Josephson array at offset charge 1/3 on the body-centred cubic lattice: moment bootstrap

On the infinite body-centred cubic lattice, each site has a phase θ and an integer charge n = −i∂/∂θ. A site has 8 neighbours. With ν = n − 1/3 and θ_ij = θ_i − θ_j,
H = ½ Σ ν_i² − 0.1 Σ_⟨ij⟩ cos θ_ij.
Bound the ground-state energy per site, e.

Bounds and proved ranges are rounded outwards (lower ends down, upper ends up). Gaps come from the rounded bounds.

A first lower bound is an uncertainty relation. Let C + iS = 0.1 Σ_j exp i(θ − θ_j) around a site, so that C² + S² ≤ 0.64. For A = ν − i(0.6)S, A†A ≥ 0 reads ν² ≥ 0.6C − 0.36S². A site's energy is at least ½ν² − ½C ≥ 0.18C² − 0.2C − 0.1152, so e ≥ −0.171. Using instead ν² ≥ 1/9 and C ≤ 0.8 gives −31/90.

Trial states give the upper bounds −0.0210 from a mean-field product with ⟨n⟩ = 0.30 and |⟨exp iθ⟩| = 0.66; −0.0223 from a product of clusters of 4 sites.

The bootstrap works with the moments of a large periodic lattice's ground state, which stays a ground state when averaged over the space group, complex conjugation and the global phase. Let 1 be a neighbour of site 0, with a prime for another such neighbour, and average over the choices. Products are Weyl-ordered. Then
e = ½⟨ν²⟩ − 0.4⟨cos(θ₀ − θ₁)⟩.
Minimizing this under constraints that the ground state obeys gives a lower bound. For any operators O, the matrix ⟨O†O′⟩ is positive (positivity), and ⟨[H, O]⟩ = 0 (stationarity). As no O can lower the energy, the matrix G(O, O′) = ½⟨O†[H, O′] + O′†[H, O]⟩ is positive too (stability). For example,
⟨[H, ν₀ exp i(θ₀ − θ₁)]⟩ = −0.05 − 0.35⟨cos(θ₁ − θ₁′)⟩ − ⟨ν₀ν₁ cos(θ₀ − θ₁)⟩ + ⟨ν₀² cos(θ₀ − θ₁)⟩ + 0.05⟨cos(2θ₀ − 2θ₁)⟩ + 0.35⟨cos(2θ₀ − θ₁ − θ₁′)⟩ = 0
G(exp(iθ), exp(iθ)) = 1/2 + ⟨ν⟩
G(exp(−iθ), exp(−iθ)) = 1/2 − ⟨ν⟩
G(exp i(θ₀ − θ₁), exp i(θ₀ − θ₁)) = 1

The first rung is positivity for the operators 1, ν₀, and ν_j and exp ±iθ_0j for the 8 neighbours j of site 0. Later rungs add stationarity and stability, which grow with the moments in use, and these groups of operators (not counting any that the first rung has):
phases (9 operators): exp iθ within one step
two-step (108 operators): exp iθ_ik for two-step paths ijk that contain site 0
doubles (16 operators): exp 2iθ_ij on bonds at site 0
kicks (100 operators): exp iθ_i times 1, ν_i, ν_j or exp iθ_ij, and adjoints, on the same bonds
currents (32 operators): ν_i exp ±iθ_ij there
integers: ⟨O†N(N − 1)O′⟩ is positive for phase factors O, as N = n₀ or n₀ + n_j is a whole number
Each dual certificate is checked in interval arithmetic. Its residual is controlled by a priori bounds from ⟨ν²⟩ ≤ 0.92, which holds because e is at most the energy of n = 0.

Each row keeps the earlier constraints. Where there was a choice, the first column shows the gap that each candidate would leave, and the best was taken. Gaps to −0.0223 are relative to the best trial state's gain over the state n = 0, which is 1/18 + 0.0223 ≈ 0.0779.
gap if added | added | moments | largest matrix | e ≥ | gap | seconds (other candidates excluded)
– | first rung | 18 | 26 | −0.1260 | 133% | 0.02
phases 133%, two-step 96%, doubles 91%, kicks 66%, currents 66%, integers 124%, stationarity 133%, stability 133% | kicks | 67 | 50 | −0.0734 | 66% | 0.08
phases 66%, two-step 65%, doubles 66%, currents 65%, integers 49%, stationarity 64%, stability 66% | integers | 126 | 50 | −0.0608 | 49% | 0.1
phases 49%, two-step 49%, doubles 49%, currents 44%, stationarity 48%, stability 49% | currents | 129 | 58 | −0.0565 | 44% | 0.2
phases 44%, two-step 32%, doubles 42%, stationarity 42%, stability 44% | two-step | 731 | 166 | −0.0476 | 32% | 2
phases 32%, doubles 32%, stationarity 32%, stability 32% | doubles | 767 | 182 | −0.0471 | 32% | 2
phases 32%, stationarity 31%, stability 32% | stationarity | 767 | 182 | −0.0466 | 31% | 3
phases 31%, stability 31% | phases | 767 | 182 | −0.0466 | 31% | 3
– | stability | 819 | 182 | −0.0466 | 31% | 3
The last rung has 26 stationarity equations. Its gap is 51% without integers, 46% without currents, 41% without two-step, 32% without stationarity, 32% without doubles and still 31% without any one of kicks, phases or stability.

Some optimal moments of the first and last rungs follow. They are uncertified, and quantities at an optimum use their unrounded values. Extremizing a moment on the last rung, with the energy held below the best trial state's, proves a range for it. A dash marks a first-rung moment that isn't in e.
moment | first rung | last rung | proved range
⟨ν⟩ | – | −0.05 | −0.22 to 0.17
⟨ν²⟩ | 0.15 | 0.30 | 0.20 to 0.41
⟨cos(θ₀ − θ₁)⟩ | 0.50 | 0.49 | 0.31 to 0.57
⟨ν₀ν₁⟩ | – | −0.03 | −0.13 to 0.08
⟨cos(2θ₀ − 2θ₁)⟩ | – | 0.05 | −0.04 to 0.12
The mean charge ⟨n⟩ = ⟨ν⟩ + 1/3 is strictly between 0 and 1, which excludes a Mott insulator of integer filling. In all, −0.0466 ≤ e ≤ −0.0223. Fitted to the last rung's moments, the operator A ≈ ν₀ + 0.05 − 0.16i Σ_j sin θ_0j + 0.077i Σ_j sin 2θ_0j has ⟨A†A⟩ = 0.0091 before rounding, against 0.30 for its first term alone, so its square is a nearly tight constraint.

With kicks, integers, currents, two-step and doubles added, at other Josephson couplings:
factor | e ≥ | trial state's e | ⟨ν⟩
1/4 | 0.05396 | 0.05432 | −0.334 to −0.315
1/2 | 0.035 | 0.048 | −0.34 to 0.04
2 | −0.269 | −0.225 | −0.31 to 0.30
4 | −0.812 | −0.771 | −0.29 to 0.29